A quadrilateral in the magnetic field B = 4

The vertices are (0, 0), (6, 1), (4, 2) and (1, 2). Bound the lowest eigenvalue λ₁ of the continuum (−i∇ − A)², with curl A = B and hard walls.

Bounds, including that on |A|, are rounded outwards (lower ones down, upper ones up). Percentages come from the printed bounds.

The flux is 4×7/2π = 4.46 quanta. Take A = B(−0.8y + 0.8, 0.2x − 0.4).

corner | A/B | squared
(0, 0) | (0.8, −0.4) | 0.8
(6, 1) | (0, 0.8) | 0.64
(4, 2) | (−0.8, 0.4) | 0.8
(1, 2) | (−0.8, −0.2) | 0.68

So |A| ≤ 0.895B, and by the triangle inequality no √λₙ moves faster than 0.895 per unit of B. If the bound so carried for level n exceeds Ritz value n − 1, Lehmann–Goerisch restores tight lower bounds below n. Each step thus spends at least one level. At B = 0, where Lehmann–Goerisch starts the chain from Liu's bound on a higher level, 4.5675 ≤ λ₁ ≤ 4.5677. Each row carries one bound to the next field, checks it against the Ritz value below it, and encloses λ₁ there.

at the old B | new B | carried bound | Ritz | λ₁
λ₂₆ ≥ 59.11 | 0.02 | (√59.11 − 0.0179)² ≥ 58.83 | λ₂₅ ≤ 57.35 | 4.567 to 4.568
λ₂₄ ≥ 55.63 | 0.04 | (√55.63 − 0.0179)² ≥ 55.36 | λ₂₃ ≤ 54.06 | 4.567 to 4.568
λ₂₂ ≥ 51.26 | 0.06 | (√51.26 − 0.0179)² ≥ 51.00 | λ₂₁ ≤ 49.74 | 4.567 to 4.568
λ₂₀ ≥ 48.00 | 0.14 | (√48.00 − 0.0716)² ≥ 47.01 | λ₁₉ ≤ 45.40 | 4.568 to 4.569
λ₁₉ ≥ 44.97 | 0.24 | (√44.97 − 0.0895)² ≥ 43.77 | λ₁₈ ≤ 42.58 | 4.571 to 4.572
λ₁₇ ≥ 42.00 | 0.4 | (√42.00 − 0.1432)² ≥ 40.16 | λ₁₆ ≤ 39.23 | 4.578 to 4.579
λ₁₆ ≥ 38.92 | 0.58 | (√38.92 − 0.1611)² ≥ 36.93 | λ₁₅ ≤ 36.49 | 4.590 to 4.591
λ₁₅ ≥ 36.13 | 0.6 | (√36.13 − 0.0179)² ≥ 35.91 | λ₁₄ ≤ 35.53 | 4.592 to 4.593
λ₁₄ ≥ 34.97 | 0.76 | (√34.97 − 0.1432)² ≥ 33.29 | λ₁₃ ≤ 32.93 | 4.607 to 4.608
λ₁₃ ≥ 32.71 | 0.9 | (√32.71 − 0.1253)² ≥ 31.29 | λ₁₂ ≤ 30.89 | 4.623 to 4.624
λ₁₂ ≥ 30.72 | 1.04 | (√30.72 − 0.1253)² ≥ 29.34 | λ₁₁ ≤ 28.86 | 4.642 to 4.643
λ₁₁ ≥ 28.66 | 1.3 | (√28.66 − 0.2327)² ≥ 26.22 | λ₁₀ ≤ 26.08 | 4.684 to 4.685
λ₁₀ ≥ 25.85 | 1.5 | (√25.85 − 0.179)² ≥ 24.06 | λ₉ ≤ 23.74 | 4.722 to 4.723
λ₉ ≥ 23.63 | 1.74 | (√23.63 − 0.2148)² ≥ 21.58 | λ₈ ≤ 21.46 | 4.775 to 4.777
λ₈ ≥ 21.34 | 1.94 | (√21.34 − 0.179)² ≥ 19.71 | λ₇ ≤ 19.64 | 4.826 to 4.827
λ₇ ≥ 19.47 | 2.22 | (√19.47 − 0.2506)² ≥ 17.32 | λ₆ ≤ 17.20 | 4.905 to 4.906
λ₆ ≥ 17.16 | 2.4 | (√17.16 − 0.1611)² ≥ 15.85 | λ₅ ≤ 15.76 | 4.961 to 4.962
λ₅ ≥ 15.70 | 2.88 | (√15.70 − 0.4296)² ≥ 12.48 | λ₄ ≤ 12.36 | 5.131 to 5.132
λ₄ ≥ 12.33 | 3.38 | (√12.33 − 0.4475)² ≥ 9.387 | λ₃ ≤ 9.306 | 5.338 to 5.339
λ₃ ≥ 9.277 | 3.78 | (√9.277 − 0.358)² ≥ 7.224 | λ₂ ≤ 7.124 | 5.525 to 5.526
λ₂ ≥ 7.113 | 4 | (√7.113 − 0.1969)² ≥ 6.101 | λ₁ ≤ 5.637 | 5.63597 to 5.63641

After 21 steps with 501 quintic functions (5.0 s), 5.63597 ≤ λ₁ ≤ 5.63641, a width of 0.041% of the magnetic shift, which is about 5.63641 − 4.5675 = 1.06891. The Landau bound λ₁ ≥ B reaches 71% of λ₁, and the diamagnetic bound, which is the field-free 4.5675, reaches 81%. Uncertified, the field-free state has the position covariance C ≈ [0.444, 0.0400; 0.0400, 0.0904], so its shift B² det C/tr C ≈ 1.15 in the best linear gauge is 1.08 times the true one.